Sharing out the kinetic energy in H₆⁵⁺ as a piece of the simple cubic lattice

Nuclei 1–6, each of charge 1, are fixed at (0,0,0), (1,0,0), (1,0,1), (2,0,1), (2,1,1) and (3,1,1). An electron in ℝ³, at distances r₁, …, r₆ from them, has H = −½Δ − 1/r₁ − … − 1/r₆ in atomic units. How well do fragments of fewer than 6 nuclei bound its ground energy E from below?

Bounds are rounded outwards (lower ones down, upper ones up). Gaps, and the percentages of them closed, come from the printed bounds.

The point group C₂ makes the sites within {1,6}, {2,5} and {3,4} equivalent. The distances are
site | to 1 | to 2 | to 3 | to 4 | to 5 | to 6
1 | 0 | 1 | 1.41 | 2.24 | 2.45 | 3.32
2 | 1 | 0 | 1 | 1.41 | 1.73 | 2.45
3 | 1.41 | 1 | 0 | 1 | 1.41 | 2.24

If H is an average of Hamiltonians with charges on fewer sites, E is at least the average of their ground energies, since H's ground state is a trial state for each of these fragments. If each fragment's weight is shared among its images under C₂, it's enough to match the total charges 2 on {1,6}, 2 on {2,5} and 2 on {3,4}. Single atoms do best with charge 6 each and the weights 1/3, 1/3 and 1/3, which gives E ≥ −18. For more sites, a search with linear programs picks weights, and charges in steps of 0.5. Beyond pairs it skips some sets of sites, favouring the most spread out. Pairs are certified in spheroidal coordinates, larger fragments by Birman–Schwinger.

With nearest-neighbour pairs:
−½Δ − 3/r₁ − 3/r₂ (sites 1 apart) ≥ −8.199, weight 2/3
−½Δ − 3/r₃ − 3/r₄ (sites 1 apart) ≥ −8.199, weight 1/3
The charges add up: (2/3)(3) = 2 on {1,6}; (2/3)(3) = 2 on {2,5}; (1/3)(6) = 2 on {3,4}. So E ≥ −(2/3)(8.199) − (1/3)(8.199) ≥ −8.199.

With all pairs:
−½Δ − 3/r₁ − 3/r₄ (sites 2.24 apart) ≥ −5.905, weight 2/3
−½Δ − 3/r₂ − 3/r₅ (sites 1.73 apart) ≥ −6.425, weight 1/3
The charges add up: (2/3)(3) = 2 on {1,6}; (1/3)(6) = 2 on {2,5}; (2/3)(3) = 2 on {3,4}. So E ≥ −(2/3)(5.905) − (1/3)(6.425) ≥ −6.079.

With triples:
−½Δ − 2/r₁ − 2/r₃ − 2/r₅ (sites 1.41, 2.45, 1.41 apart) ≥ −5.040, weight 1
Its images average to H, so E ≥ −5.040.

With quadruples:
−½Δ − 1.5/r₁ − 1.5/r₂ − 1.5/r₄ − 1.5/r₅ (sites 1, 2.24, 2.45, 1.41, 1.73, 1 apart) ≥ −4.774, weight 1/2
−½Δ − 2/r₁ − 1/r₃ − 1.5/r₄ − 1.5/r₅ (sites 1.41, 2.24, 2.45, 1, 1.41, 1 apart) ≥ −4.752, weight 1/3
−½Δ − 1.5/r₁ − 1/r₃ − 1/r₄ − 1.5/r₆ (sites 1.41, 2.24, 3.32, 1, 2.24, 1.41 apart) ≥ −3.257, weight 1/12
−½Δ − 2/r₁ − 1.5/r₃ − 1.5/r₄ − 2/r₆ ≥ −5.189, weight 1/12
The charges add up: (1/2)(1.5) + (1/3)(2) + (1/12)(3) + (1/12)(4) = 2 on {1,6}; (1/2)(3) + (1/3)(1.5) = 2 on {2,5}; (1/2)(1.5) + (1/3)(2.5) + (1/12)(2) + (1/12)(3) = 2 on {3,4}. So E ≥ −(1/2)(4.774) − (1/3)(4.752) − (1/12)(3.257) − (1/12)(5.189) ≥ −4.675.

All 6 nuclei together, with 10 Sturmian shells each, give −4.4665 ≤ E ≤ −4.4597 in 1.5 s. Gaps are measured from −4.4597.
fragments | site sets tried | lower | gap/(−E) | previous gap closed | added time
atoms | 3 | −18 | 304% | – | –
nearest-neighbour pairs | 3 | −8.199 | 84% | 72% | 0.1 s
all pairs | 9 | −6.079 | 36% | 57% | 0.4 s
triples | 8 | −5.040 | 13% | 64% | 10 s
quadruples | 8 | −4.675 | 4.8% | 63% | 22 s

By weight, the chosen pairs are 2.07 apart, against 1.67 over all 15 pairs. Searching again without one pair and its equivalents takes −6.079 to −6.458 for {1,4} and −6.217 for {2,5}. The pair bound lets each fragment choose its own state, with these uncertified moments:
state | ⟨−½Δ⟩ | ⟨1/r⟩ at 1,6 | ⟨1/r⟩ at 2,5 | ⟨1/r⟩ at 3,4
{1,4}, charges 3, 3 | 4.24 | 1.69 | – | 1.69
{2,5}, charges 3, 3 | 4.00 | – | 1.74 | –
all 6 | 1.3 | 0.638 | 1.02 | 1.21
On average they pay 4.16 of kinetic energy for 10.2 of attraction, where the real state pays 1.3 for 5.8.

The nuclei repel by at least 10.41, so the −8.199 from nearest-neighbour pairs, unlike the atoms' bound, puts this geometry above −0.5, the energy of hydrogen and 5 distant bare nuclei.